Temple's bound for H₉⁸⁺ as a capped square antiprism

Nuclei 1–4 (charge 1) are at height z = 1, 1.4 from the z axis, at azimuths 0°, 90°, 180° and 270°; nuclei 5–8 (charge 1) are at height z = −1, 1.4 from the z axis, at azimuths 45°, 135°, 225° and 315°; nucleus 9 (charge 1) is at (0,0,2.6). They are held fixed. An electron in ℝ³, at distances r₁, …, r₉ from them, has H = −½Δ − 1/r₁ − … − 1/r₉ in atomic units. We enclose its ground energy E from a trial function's mean ⟨H⟩ and variance σ².

Bounds are rounded outwards (lower ones down, upper ones up), and gaps come from the printed numbers. Each basis's ⟨H⟩ and Eckart's numerator are rounded up, and ρ and Eckart's denominator down.

The point group C₄v makes the sites within {1–4} and {5–8} equivalent. The distances, which the sums use unrounded, are
site | to 1–4 | to 5–8 | to 9 | others' charge/distance, summed | ⟨H⟩ in its 1s orbital
1 | 1.98 (×2), 2.8 | 2.27 (×2), 3.27 (×2) | 2.13 | 3.33 | −3.71
5 | 2.27 (×2), 3.27 (×2) | 1.98 (×2), 2.8 | 3.86 | 3.12 | −3.52
9 | 2.13 (×4) | 3.86 (×4) | – | 2.92 | −3.33

The ground state has no node, so the group leaves it unchanged, and all trial functions below are invariant too. If ρ is at most the next level of that symmetry, then ⟨(H−E)(H−ρ)⟩ ≥ 0, so E ≥ ⟨H⟩ − σ²/(ρ − ⟨H⟩) once ⟨H⟩ < ρ. Birman–Schwinger with N Sturmian shells on each of the 9 sites and a bounded tail certifies these floors under the first three such levels:
N | lowest | second | third | time
2 | −6.78 | −6.75 | −6.72 | 20 ms
4 | −4.52 | −4.06 | −3.64 | 20 ms
6 | −4.42 | −3.85 | −3.18 | 40 ms
8 | −4.41 | −3.83 | −3.13 | 70 ms
12 | −4.41 | −3.82 | −3.11 | 0.8 s
14 | −4.403 | −3.814 | −3.105 | 1.9 s
So take ρ = −3.82.

As a first trial function u, add up
10e^(−0.6rᵢ²) + 5e^(−4rᵢ²) for i = 1–4;
6e^(−0.6rᵢ²) + 3e^(−4rᵢ²) for i = 5–8;
4e^(−0.6r₉²) + 3e^(−4r₉²).
With T = −½Δ and V = T − H, normalized u has ⟨T⟩ = 0.458, ⟨V⟩ = 4.694, ‖Tu‖² = 0.845, 2⟨Tu,Vu⟩ = 5.638 and ⟨V²⟩ = 23.302. So ⟨H⟩ is in [−4.237, −4.236] and σ² = ‖Hu‖² − ⟨H⟩² ≈ 0.845 − 5.638 + 23.302 − 17.944, from unrounded integrals, is at most 0.566, which gives E ≥ −4.237 − 0.566/0.416 ≥ −5.60.

Now give each site Gaussians with exponents 0.03×2.5ʲ, j = 0–31 for s, 1–10 for p, 1–6 for d and 2–4 for f, and keep their combinations of that symmetry; the interval integrals take 17 s. Temple uses the Ritz vector, and Lehmann's bound is Temple's maximized over the basis, which grows in j or in angular momentum, whichever gives the smaller σ². The split is the percentage of σ² within 0.1 of a site, from 0.1 to 1, and beyond 1 (uncertified).
basis | size | ⟨H⟩ | σ² ≤ | split | Temple | Lehmann | its gap/(−E)
s, j≤3 | 12 | −4.223 | 0.744 | 24/45/31 | −6.07 | −5.99 | 40%
sp, j≤3 | 27 | −4.352 | 0.427 | 34/52/14 | −5.16 | −5.13 | 18%
sp, j≤6 | 51 | −4.389 | 0.244 | 72/15/13 | −4.82 | −4.78 | 8.9%
sp, j≤10 | 83 | −4.390 | 0.0809 | 50/12/38 | −4.54 | −4.52 | 3.0%
spd, j≤10 | 125 | −4.4009 | 0.0386 | 98/1/1 | −4.468 | −4.465 | 1.5%
spd, j≤15 | 140 | −4.40099 | 0.00440 | 90/3/7 | −4.4086 | −4.4084 | 0.17%
spd, j≤20 | 155 | −4.40099 | 0.000837 | 50/14/36 | −4.4025 | −4.4023 | 0.030%
spdf, j≤20 | 182 | −4.401045 | 0.000420 | 97/1/2 | −4.40177 | −4.40176 | 0.016%
spdf, j≤25 | 197 | −4.4010458 | 5.77×10⁻⁵ | 75/9/16 | −4.401146 | −4.401141 | 0.0022%
spdf, j≤31 | 215 | −4.4010458 | 1.94×10⁻⁵ | 24/28/48 | −4.401080 | −4.401077 | 0.00071%
In the last row Temple's bound is 1.94×10⁻⁵/0.581 ≈ 3.3×10⁻⁵ under ⟨H⟩, and beats the Sturmian floor −4.403.

Raising the top exponent from 286 to 27940 divides σ² by 8.8 and lifts Temple's bound by 0.059, while the unrounded ⟨H⟩ moves by 5×10⁻⁶. A missing cusp costs variance in proportion to (charge × ψ)² at the site. The best ψ has |ψ| = 0.25 at {1–4}, |ψ| = 0.16 at {5–8} and |ψ| = 0.12 at {9}, which, counting every site, predicts shares of 68%, 28% and 4%; within 0.1 of the sites, the row spd, j≤10 has 70%, 26% and 4%.

Leaving out some of the 215 functions moves the two unrounded bounds as follows:
left out | ⟨H⟩ rises by | Lehmann falls by
j>10 | 5.0×10⁻⁶ | 0.063
exponents up to 0.075 | 4.8×10⁻⁷ | 5.1×10⁻⁶
p | 0.0018 | 0.027
d | 0.0035 | 0.023
f | 4.8×10⁻⁵ | 0.00050
those on {1–4} | 0.028 | 0.036
those on {5–8} | 0.0096 | 0.0065
those on {9} | 0.00093 | 0.0017

The second level's floor from N = 2, −6.75, is under E itself and can't serve as ρ. With ρ = −4.06 from N = 4, Temple's last gap would be 5.7×10⁻⁵ in place of 3.3×10⁻⁵. Lehmann's method with two levels under ρ = −3.11 gives E ≥ −4.401060. Its floor for the second level of this symmetry, with the second Ritz value, puts that level in [−3.811794, −3.811714], which is [0.589251, 0.589346] above E. By Eckart's inequality, at most (⟨H⟩ − E)/(ρ − E) ≤ 1.5×10⁻⁵/0.581 ≤ 2.6×10⁻⁵ of the last Ritz vector's squared norm lies outside the true state. Altogether −4.40106 ≤ E ≤ −4.4010458.